Casimir bounds for V₆ as a 6-site fragment of the face-centred cubic lattice

All 6 sites are V⁴⁺ (s = 1/2). H = Σ J Sᵢ·Sⱼ over 8 bonds (model values, cm⁻¹):
J = 20 on 1–2, 1–3, 2–4, 2–5, 3–5, 3–6, 4–5, 5–6
Bound E₀, the lowest of its 64 energies, by splitting H into solvable pieces.

Bounds are rounded outwards (lower ones down, upper ones up). Gaps, the slack and its shares come from the printed numbers.

If H is a sum of pieces, E₀ is at least the sum of their lowest eigenvalues. S(A) sums the spins on the sites A, so S(A)² = Σ s(s+1) + 2Σ Sᵢ·Sⱼ. Two such spins of sizes a and b, coupled to c (written a ⊗ b → c), have S(A)·S(B) = [c(c+1) − a(a+1) − b(b+1)]/2. Images are under (2 3)(4 6).

Minimizing each bond, E₀ ≥ −8×20×(1/2)×(1/2 + 1) = −120. That would need S₅·S(2,3,4,6) = −4×0.75 = −3, below its minimum −1.5.

A star is a site with some of its neighbours. A linear program shares the couplings among stars:
  20 S₅·S(2,3,4,6) ≥ −20×(1/2)×(2 + 1) = −30
  20 S₂·S(1,4) ≥ −20×(1/2)×(1 + 1) = −20; likewise S₃·S(1,6)
So E₀ ≥ −30 − 2×20 = −70. No weights do better: ⟨Sᵢ·Sⱼ⟩ = −0.5 on 1–2, 1–3, 2–4, 3–6, 4–5, 5–6; −0.25 on 2–5, 3–5 obeys all such inequalities at this energy. But it makes S(2,4,5)² = 2.25 + 2×(−2×0.5 − 0.25) = −0.25, below its minimum 0.75.

Adding triangles:
  20 S₁·S(2,3) ≥ −20×(1/2)×(1 + 1) = −20
  10 S(2,4,5)² ≥ 10×(1/2)×(3/2) = 7.5; likewise S(3,5,6)²
Subtract the squares' s(s+1) terms, 60×0.75 = 45. So E₀ ≥ −20 + 2×7.5 − 45 = −50. Bicliques such as S(1,5)·S(2,3) gain nothing.

Any state's mean energy bounds E₀ from above. A collinear state with 2, 3 down frustrates 4–5, 5–6 and gives −6×5 + 2×5 = −20. In a coupled state Sᵢ acts as gᵢS(A) (projection theorem), with g = 1 at first. Joining A to B adds the energy K times the product S(A)·S(B), where K = Σ J gᵢgⱼ over the bonds between them:
  Align S(2,3) to 1: g = 1/2.
  Align S(4,6) to 1: g = 1/2.
  S(4,6) with S₅, 1 ⊗ 1/2 → 1/2: product (0.75 − 2 − 0.75)/2 = −1, K = 2×20×(1/2) = 20, energy −20; g scales by (2 − 1)/0.75 = 4/3 and −1/3.
  S(2,3) with S(4,5,6), 1 ⊗ 1/2 → 1/2: product (0.75 − 2 − 0.75)/2 = −1, K = 2×20×(1/2)×(2/3) + 2×20×(−1/3)×(1/2) = 20/3, energy −20/3; g scales by (2 − 1)/0.75 = 4/3 and −1/3.
  S₁ with S(2…6), 1/2 ⊗ 1/2 → 0: product (0 − 0.75 − 0.75)/2 = −0.75, K = 2×20×(2/3) = 80/3, energy −20.
So E₀ ≤ −2×20 − 20/3 = −140/3, with S = 0.

method | certified E₀ | relative gap to −48.8202
8 bonds | ≥ −120.000 | 146%
+ 22 stars | ≥ −70.000 | 43%
+ 2 triangles | ≥ −50.000 | 2.4%
+ 1 biclique | ≥ −50.000 | 2.4%
+ mixtures of S(A)², S(B)², S(A)·S(B) (<0.1 s) | ≥ −50.000 | 2.4%
SDP, ⟨O†O⟩ ≥ 0 for O linear in the spins (9 moments, <0.1 s) | ≥ −75.001 | 54%
SDP, O quadratic (34 moments, <0.1 s) | ≥ −48.8203 | <0.001%
collinear | ≤ −20.000 | 59%
coupled | ≤ −46.666 | 4.4%
diagonalization (blocks ≤ 9, <0.1 s) | −48.8203 to −48.8202 | 0

Uncertified ⟨Sᵢ·Sⱼ⟩, averaged over images, in the ground state (coupled state in brackets): −0.481 (−0.500) on 1–2, −0.392 (−0.333) on 2–4, 0.133 (0.167) on 2–5, −0.481 (−0.500) on 4–5. The last split's slack, −48.8202 + 50 = 1.1798, divides among its pieces by how far their means in that state (from unrounded correlations) exceed their minima:
piece | mean | minimum | share with images
20 S₁·S(2,3) | −19.22 | −20 | 66%
10 S(2,4,5)² | 7.70 | 7.5 | 34%

Diagonalization finds S = 0 for the ground state. It puts other total spins, led by 1, above −42.851, so at least 5.9692 cm⁻¹ higher.